Young-diagram inequalities for the SU(3) checkerboard ladder

For each n ∈ ℤ, the sites aₙ, bₙ, cₙ and dₙ have three states (colours), P swaps two sites, and

H = Σₙ [P(aₙ, cₙ) + P(bₙ, dₙ) + P(cₙ, aₙ₊₁) + P(dₙ, bₙ₊₁) + P(aₙ, bₙ) + P(cₙ, dₙ) + 2 [P(aₙ, dₙ) + P(bₙ, cₙ)]].

Bound the ground-state energy per cell, e, in exact rationals.

Bounds and percentage ranges are rounded outwards (lower ends down, upper ends up), but values after ≈ are rounded to the nearest. The gap and percentages come from the printed bounds.

Averaged over n, let x = ⟨P(aₙ, cₙ) + P(bₙ, dₙ)⟩/2, y = ⟨P(cₙ, aₙ₊₁) + P(dₙ, bₙ₊₁)⟩/2, z = ⟨P(aₙ, bₙ) + P(cₙ, dₙ)⟩/2 and u = ⟨P(aₙ, dₙ) + P(bₙ, cₙ)⟩/2, so that e = 2x + 2y + 2z + 4u. A block here is two groups of sites, with one coupling inside each and one between them. The sum P(A) of all swaps in a group equals Σ(column − row) over the boxes of its Young diagram, which has at most three rows and is written by row lengths. The swaps across are P(A; B) = P(A ∪ B) − P(A) − P(B), and α⊗β → γ gives the diagrams of A, B and A ∪ B. A block's lowest level, averaged over its images under the lattice's symmetries, is a linear inequality on the means, and a linear program combines these.

Single bonds give x ≥ −1, y ≥ −1, z ≥ −1 and u ≥ −1, so e ≥ −2 − 2 − 2 − 4 = −10. Such blocks of three gain nothing in x, y, z and u alone.

Blocks of four sites:
- P(a₁, b₁, c₁, d₁) is least in [211], at −1 − 2 + 1 = −2, so x + z + u ≥ −1 (the last optimum had −3).
Then e = 2(x + z + u) + 2y + 2u ≥ −2 − 2 − 2 = −6. An optimal point is x = 0, y = −1, z = 0, u = −1. Such blocks of five or six gain nothing in x, y, z and u alone.

Bring in the uncoupled p = ⟨P(aₙ, bₙ₊₁) + P(bₙ, aₙ₊₁) + P(cₙ, dₙ₊₁) + P(dₙ, cₙ₊₁)⟩/4, which must cancel in the end:
- P(d₁, a₂, d₂, a₃; b₂, c₂) + P(b₂, c₂) is least for [22]⊗[2] → [222], at (−3 − 0 − 1) + 1 = −3, tied with [4]⊗[11] → [411], so 2x + 2y + 2z + u + 2p ≥ −3.
- 2P(b₁, a₂; c₁) − P(b₁, a₂) is least for [11]⊗[1] → [111], at 2(−3 + 1) − (−1) = −3, tied with [2]⊗[1] → [21], so 2y + 2u − p ≥ −3.
- P(a₁, c₂; d₁, b₂) is least for [11]⊗[2] → [211], at −2 + 1 − 1 = −2, tied with [2]⊗[11] → [211] and [2]⊗[2] → [22], so u + p ≥ −1.
Then e = (1/6)(2x + 2y + 2z + u + 2p) + (5/3)(x + z + u) + (5/6)(2y + 2u − p) + (1/2)(u + p) ≥ −1/2 − 5/3 − 5/2 − 1/2 = −31/6 ≈ −5.1667. An optimal point is x = −1/6, y = −3/4, z = 0, u = −5/6, p = −1/6.

Bring in the uncoupled q = ⟨P(cₙ, bₙ₊₁) + P(dₙ, aₙ₊₁)⟩/2 and r = ⟨P(aₙ, aₙ₊₁) + P(bₙ, bₙ₊₁) + P(cₙ, cₙ₊₁) + P(dₙ, dₙ₊₁)⟩/4, which must cancel in the end:
- P(d₁, d₂, a₃; a₂, b₂, c₂) + 2P(a₂, b₂, c₂) is least for [111]⊗[111] → [222], at (−3 + 3 + 3) + 2×(−3) = −3, tied with four others, so 3x + 2y + 3z + 3u + 2p + q + r ≥ −3.
- −2P(a₁, d₁; a₂) + P(a₁, d₁) is least for [11]⊗[1] → [21], at −2(0 + 1) + (−1) = −3, tied with [2]⊗[1] → [3], so u − 2q − 2r ≥ −3.
Then e = (2/9)(3x + 2y + 3z + 3u + 2p + q + r) + (4/3)(x + z + u) + (7/9)(2y + 2u − p) + (1/3)(u + p) + (1/9)(u − 2q − 2r) ≥ −2/3 − 4/3 − 7/3 − 1/3 − 1/3 = −5. An optimal point is x = 0, y = −1/2, z = 0, u = −1, p = 0, q = 3/4, r = 1/4.

All two-group blocks of up to six among seven consecutive sites (ordered a₁, b₁, c₁, d₁, a₂, …), with 11 unknowns, stay at −5. The uncoupled p, q and r were picked with hindsight, by trying subsets of the means in this program's certificate.

From above, take products of antisymmetrized blocks. A swap is −1 inside one, and between blocks its mean is the chance of equal colours. Periods of 1, 2 and 3 cells were searched.
- Single sites, repeated every cell: give colour 1 to a₁, colour 2 to b₁ and colour 3 to c₁, d₁. Then x = 0, y = 0, z = (0 + 1)/2 = 1/2 and u = 0, so e ≤ 1.
- Pairs, repeated every cell: antisymmetrize a₁d₁ in colours {1, 2} and b₁c₁ in colours {1, 3}. Then x = 1/4, y = 1/4, z = 1/4 and u = −1, so e ≤ −5/2 = −2.5.
- Up to three sites, repeated every three cells: antisymmetrize a₁b₁d₁ in a singlet, c₁a₂d₂ in a singlet, b₂c₂a₃ in a singlet and b₃c₃d₃ in a singlet. Then x = (4×1/3 − 2×1)/6 = −1/9, y = (−2×1 + 4×1/3)/6 = −1/9, z = (−2×1 + 4×1/3)/6 = −1/9 and u = (2×1/3 − 4×1)/6 = −5/9, so e ≤ −26/9 ≈ −2.8889.

Numerically, weighted clusters of 9 sites certify e ≥ −4.034 (0.6 s for the best cluster tried), and a matrix-product state of bond dimension 32 certifies e ≤ −3.758 (5 s). The gap between the rational bounds −5 and −26/9 is 2.11, about 30% of the best upper bound's depth below the infinite-temperature energy of 10/3. By the numerical bounds, the rational lower bound's own error is 45 to 59% of that gap.

The matrix-product state has x = −0.0172, y = −0.0615, z = 0.0025, u = −0.9014, p = 0.3475, q = 0.4016 and r = 0.3207 (uncertified). Its excess over −5 is the sum of each inequality's slack times its multiplier:

inequality | slack | multiplier | product
3x + 2y + 3z + 3u + 2p + q + r ≥ −3 | 1.5460 | 2/9 | 0.3436
x + z + u ≥ −1 | 0.0839 | 4/3 | 0.1119
2y + 2u − p ≥ −3 | 0.7267 | 7/9 | 0.5652
u + p ≥ −1 | 0.4461 | 1/3 | 0.1487
u − 2q − 2r ≥ −3 | 0.6540 | 1/9 | 0.0727

These products, from the rounded means, add up to 1.2421.

With coupling J on the u bonds, e = 2x + 2y + 2z + 2Ju. Keep to coupled pairs. Other blocks then matter too:
- P(c₁, b₂; d₁, a₂) is least for [11]⊗[2] → [211], at −2 + 1 − 1 = −2, tied with [2]⊗[11] → [211] and [2]⊗[2] → [22], so y + z ≥ −1.

J | optimal x, y, z, u | e ≥
0 to 1 | −1, −1, 0, 0 | −4
1 to 4 | 0, −1, 0, −1 | −2 − 2J